Ground-state bootstrap of a Fermi–Pasta–Ulam–Tsingou chain with fixed ends

On the whole of ℝ⁴, with ħ = 1, H = ½(p_x² + p_y² + p_z² + p_w²) + V and
  V = −0.5[x² + (y − x)² + (z − y)² + (w − z)² + w²] + 0.25[x⁴ + (y − x)⁴ + (z − y)⁴ + (w − z)⁴ + w⁴].
Bound the ground energy E₀ on both sides.

Bounds, including derived ones, are rounded outwards (lower ones down, upper ones up). Widths and growth factors come from the printed numbers.

Expanded, V = 0.5x⁴ − x³y + 1.5x²y² − xy³ + 0.5y⁴ − y³z + 1.5y²z² − yz³ + 0.5z⁴ − z³w + 1.5z²w² − zw³ + 0.5w⁴ − x² + xy − y² + yz − z² + zw − w². The ground state is invariant under (x, y, z, w) → (−x, −y, −z, −w) and (x, y, z, w) → (w, z, y, x). The partial derivatives of V are
  V_x = 2x³ − 3x²y + 3xy² − y³ − 2x + y
  V_y = −x³ + 3x²y − 3xy² + 2y³ − 3y²z + 3yz² − z³ + x − 2y + z
  V_z = −y³ + 3y²z − 3yz² + 2z³ − 3z²w + 3zw² − w³ + y − 2z + w
  V_w = −z³ + 3z²w − 3zw² + 2w³ + z − 2w
Stationarity, ⟨[H, O]⟩ = 0, gives
  O = xp_x: ⟨p_x²⟩ = 2⟨x⁴⟩ − 3⟨x³y⟩ + 3⟨x²y²⟩ − ⟨xy³⟩ − 2⟨x²⟩ + ⟨xy⟩
  O = yp_y: ⟨p_y²⟩ = −⟨x³y⟩ + 3⟨x²y²⟩ − 3⟨xy³⟩ + 2⟨y⁴⟩ − 3⟨y³z⟩ + 3⟨y²z²⟩ − ⟨yz³⟩ + ⟨xy⟩ − 2⟨y²⟩ + ⟨yz⟩
  O = xp_y − yp_x: −⟨x⁴⟩ + ⟨x³y⟩ − ⟨xy³⟩ − 3⟨xy²z⟩ + 3⟨xyz²⟩ − ⟨xz³⟩ + ⟨y⁴⟩ + ⟨x²⟩ + ⟨xz⟩ − ⟨y²⟩ = 0
  O = xp_z − zp_x: −2⟨x³z⟩ + 3⟨x²yz⟩ − ⟨xy³⟩ − 3⟨xyz²⟩ + 2⟨xz³⟩ − 3⟨xz²w⟩ + 3⟨xzw²⟩ − ⟨xw³⟩ + ⟨y³z⟩ + ⟨xy⟩ + ⟨xw⟩ − ⟨yz⟩ = 0
  O = yp_w − wp_y: ⟨x³w⟩ − 3⟨x²yw⟩ + 3⟨xy²w⟩ − 2⟨y³w⟩ + 3⟨y²zw⟩ − ⟨yz³⟩ − 3⟨yzw²⟩ + 2⟨yw³⟩ + ⟨z³w⟩ − ⟨xw⟩ + ⟨yz⟩ − ⟨zw⟩ = 0
  O = zp_w − wp_z: ⟨y³w⟩ − 3⟨y²zw⟩ + 3⟨yz²w⟩ − ⟨z⁴⟩ + ⟨z³w⟩ − ⟨zw³⟩ + ⟨w⁴⟩ − ⟨yw⟩ + ⟨z²⟩ − ⟨w²⟩ = 0
So E₀ = ⟨ε⟩, with ε = 1.5x⁴ − 3x³y + 4.5x²y² − 3xy³ + 1.5y⁴ − 3y³z + 4.5y²z² − 3yz³ + 1.5z⁴ − 3z³w + 4.5z²w² − 3zw³ + 1.5w⁴ − 2x² + 2xy − 2y² + 2yz − 2z² + 2zw − 2w².

Every state has ⟨O†O⟩ ≥ 0, and the ground state also has ⟨O†[H, O]⟩ ≥ 0, as O cannot lower its energy. For O = ∂_x + W, with a polynomial W, these are ⟨P⟩ ≥ 0 and ⟨N⟩ ≥ 0, where
  P = xV_x + W² − W_x, N = ½V_xx − 2WV_x + 0.5|∇W|², and likewise in the other variables.

From below:
  O = ∂_x + 0.6x − 0.2y: P₁ = 2x⁴ − 3x³y + 3x²y² − xy³ − 1.64x² + 0.76xy + 0.04y² − 0.6
  O = ∂_y − 0.2x + 0.6y − 0.3z: P₂ = −x³y + 3x²y² − 3xy³ + 2y⁴ − 3y³z + 3y²z² − yz³ + 0.04x² + 0.76xy + 0.12xz − 1.64y² + 0.64yz + 0.09z² − 0.6
  O = ∂_z − 0.3y + 0.6z − 0.2w: P₃ = −y³z + 3y²z² − 3yz³ + 2z⁴ − 3z³w + 3z²w² − zw³ + 0.09y² + 0.64yz + 0.12yw − 1.64z² + 0.76zw + 0.04w² − 0.6
  O = ∂_w − 0.2z + 0.6w: P₄ = −z³w + 3z²w² − 3zw³ + 2w⁴ + 0.04z² + 0.76zw − 1.64w² − 0.6
  ε − 0.5P₁ − 0.5P₂ − 0.5P₃ − 0.5P₄ = 0.5x⁴ − x³y + 1.5x²y² − xy³ + 0.5y⁴ − y³z + 1.5y²z² − yz³ + 0.5z⁴ − z³w + 1.5z²w² − zw³ + 0.5w⁴ − 1.2x² + 1.24xy − 0.06xz − 1.245y² + 1.36yz − 0.06yw − 1.245z² + 1.24zw − 1.2w² + 1.2
This is −0.66 plus a sum of squares, whose exact Gram matrix has size 11.
Hence E₀ ≥ −0.66.

From above:
  O = ∂_x + 2.4x − 0.1y: N₅ = −9.6x⁴ + 14.8x³y − 15x²y² + 5.4xy³ − 0.2y⁴ + 12.6x² − 8.2xy + 1.7y² + 1.885
  O = ∂_y − 0.1x + 2.9y: N₆ = −0.2x⁴ + 6.4x³y − 18x²y² + 17.8xy³ − 0.6xy²z + 0.6xyz² − 0.2xz³ − 11.6y⁴ + 17.4y³z − 17.4y²z² + 5.8yz³ + 1.7x² − 9.2xy + 0.2xz + 14.6y² − 8.8yz + 1.5z² + 3.21
  O = ∂_z + 2.9z − 0.1w: N₇ = 5.8y³z − 0.2y³w − 17.4y²z² + 0.6y²zw + 17.4yz³ − 0.6yz²w − 11.6z⁴ + 17.8z³w − 18z²w² + 6.4zw³ − 0.2w⁴ + 1.5y² − 8.8yz + 0.2yw + 14.6z² − 9.2zw + 1.7w² + 3.21
  O = ∂_w − 0.1z + 2.4w: N₈ = −0.2z⁴ + 5.4z³w − 15z²w² + 14.8zw³ − 9.6w⁴ + 1.7z² − 8.2zw + 12.6w² + 1.885
  −ε − 0.17N₅ − 0.14N₆ − 0.14N₇ − 0.17N₈ = 0.16x⁴ − 0.412x³y + 0.57x²y² − 0.41xy³ + 0.084xy²z − 0.084xyz² + 0.028xz³ + 0.158y⁴ − 0.248y³z + 0.028y³w + 0.372y²z² − 0.084y²zw − 0.248yz³ + 0.084yz²w + 0.158z⁴ − 0.41z³w + 0.57z²w² − 0.412zw³ + 0.16w⁴ − 0.38x² + 0.682xy − 0.028xz − 0.543y² + 0.464yz − 0.028yw − 0.543z² + 0.682zw − 0.38w² − 1.5397
This is −2.45 plus a sum of squares, whose exact Gram matrix has size 10.
Hence E₀ ≤ 2.45.

Give weight 1 to x, y, z and w and weight 2 to each momentum. Both conditions, for all O up to a total weight, and stationarity, for products of two such O, form a semidefinite program in the moments. Its least and greatest ⟨H⟩ bound E₀, and its duals are checked exactly. The width between the bounds is relative to the zero-point energy, E₀ − min V ≈ 1.99.

constraints | free moments | lower | upper | width | seconds
⟨V⟩ with position moments only | 25 | −1.2501 | none | — | 0.04
weight 2, without ⟨O†[H, O]⟩ ≥ 0 | 23 | −0.58 | none | — | 0.06
weight 2 (19 operators) | 23 | −0.58 | 1.94 | 1.3 | 0.1
weight 3 (55 operators) | 79 | 0.891 | 1.25 | 0.18 | 0.8
weight 4 (140 operators) | 209 | 0.92234 | 0.937 | 0.0074 | 17

Trial states give E₀ ≤ 1.23 (Hartree product) and E₀ ≤ 0.92298 (15 oscillator states a variable). The bootstrap's upper bound passes the first at weight 4.

With constraints left out at weight 3, each bound's distance from the opposite end of the best interval, [0.92234, 0.92298], grows by the factor in brackets:

restriction | lower | upper
momenta appear in no product | 0.875 (×1.5) | 1.85 (×2.8)
⟨O†O⟩ only without momenta | −1.40 (×73) | 1.86 (×2.9)
⟨O†O⟩ only to weight 2 | −0.58 (×47) | 1.94 (×3.1)
no O of weight 3 acts on x or w | −0.14 (×33) | 1.78 (×2.6)
no O of weight 3 acts on y or z | −0.05 (×30) | 1.87 (×2.9)

The same constraints bound other means. The further columns are uncertified.

mean of | certified at weight 3 | a loose optimum at weight 2, without ⟨O†[H, O]⟩ ≥ 0 | Hartree product state
x² | [0.51, 0.74] | 1.110 | 0.45
y² | [0.49, 0.87] | 1.34 | 0.34
xy | [0.14, 0.42] | 0.60 | 0 within 10⁻⁴
yw | [0.01, 0.33] | 0.39 | 0 within 10⁻⁴
x⁴ | [0.78, 1.17] | 1.241 | 0.52
p_x² | [0.54, 0.73] | 0.30 | 0.59

The loose optimum has ⟨x⁴⟩/⟨x²⟩² = 1.01, while the true ratio is in [1.4, 4.5]. The variance of y is at least 0.49, so the dipole sum rule makes its polarizability at least 4 × 0.49² ≥ 0.960. The harmonic approximation min V + ½Σω, with min V ≈ −1.071 and ω ≈ 0.64, 1.21, 1.95, 2.55, gives 2.104, which is provably too high.